Onsager's bound for 57 ions in a quartic trap

57 classical point ions move in three dimensions, each of charge q = 1. A pair at distance r has the energy qq′/r, and the trap gives each particle ρ⁴/4 − 4ρ²/2, where ρ is its distance from the centre. Enclose the lowest energy E₀.

Bounds are rounded outwards (lower ones down, upper ones up). Gaps come from the printed bounds.

Onsager's idea is to smear each charge over a ball of radius a. By Newton's theorem that can only lower the repulsions, and it adds the self-energy 3q²/(5a). The result is a charged fluid, whose energy is convex in its density, so it can't lie below the fluid's equilibrium.

Averaging over the ball takes ρ² to ρ² + (3/5)a² and ρ⁴ to ρ⁴ + 2a²ρ² + (3/7)a⁴. With a = 0.56 (the best in a scan by steps of 0.01), a ball in the well W = ρ⁴/4 − 4.3136ρ²/2 thus has the true trap energy minus 0.39529. In equilibrium Gauss's law puts the charge y = ρ²W′ = ρ⁵ − 4.3136ρ³ within ρ, so the fluid runs from ρ = 2.0769 to R = 2.69067, where y = 57. Its energy ∫ (y/ρ + W) dy is the rise of 0.694444ρ⁹ − 6.93257ρ⁷ + 16.7464ρ⁵ between them, which is 425.847 with the unrounded edges and coefficients. Correcting 57 trap energies, and removing 57 self-energies of 1.0714, gives E₀ ≥ 387.30. These other radii do worse:
a | coefficient of ρ²/2 | inner edge | outer edge | self-energy | lower bound
0.26 | −4.0676 | 2.017 | 2.662 | 2.3077 | 340.8
0.36 | −4.1296 | 2.032 | 2.669 | 1.6667 | 371.3
0.46 | −4.2116 | 2.052 | 2.679 | 1.3043 | 383.9
0.66 | −4.4356 | 2.106 | 2.705 | 0.9091 | 384.6
0.76 | −4.5776 | 2.14 | 2.721 | 0.7895 | 377.7
0.96 | −4.9216 | 2.218 | 2.762 | 0.625 | 353.8

The best of 300 numerical descents gives 387.30 ≤ E₀ ≤ 394.22. Its particles lie at these ρ:
fluid | crystal | 2a | median distance to the nearest particle
2.08–2.69 | 57 at 2.40 | 1.12 | 1.12

Overlapping balls account for under 0.1% of the gap (uncertified, from unrounded values): 24 pairs within 1.12, the closest at 1.11. The rest is the smeared crystal's energy above the fluid's. Relative to the correlation energy, 84.76, by which the crystal undercuts the 478.98 of a fluid in the true trap, the gap is 8.2%.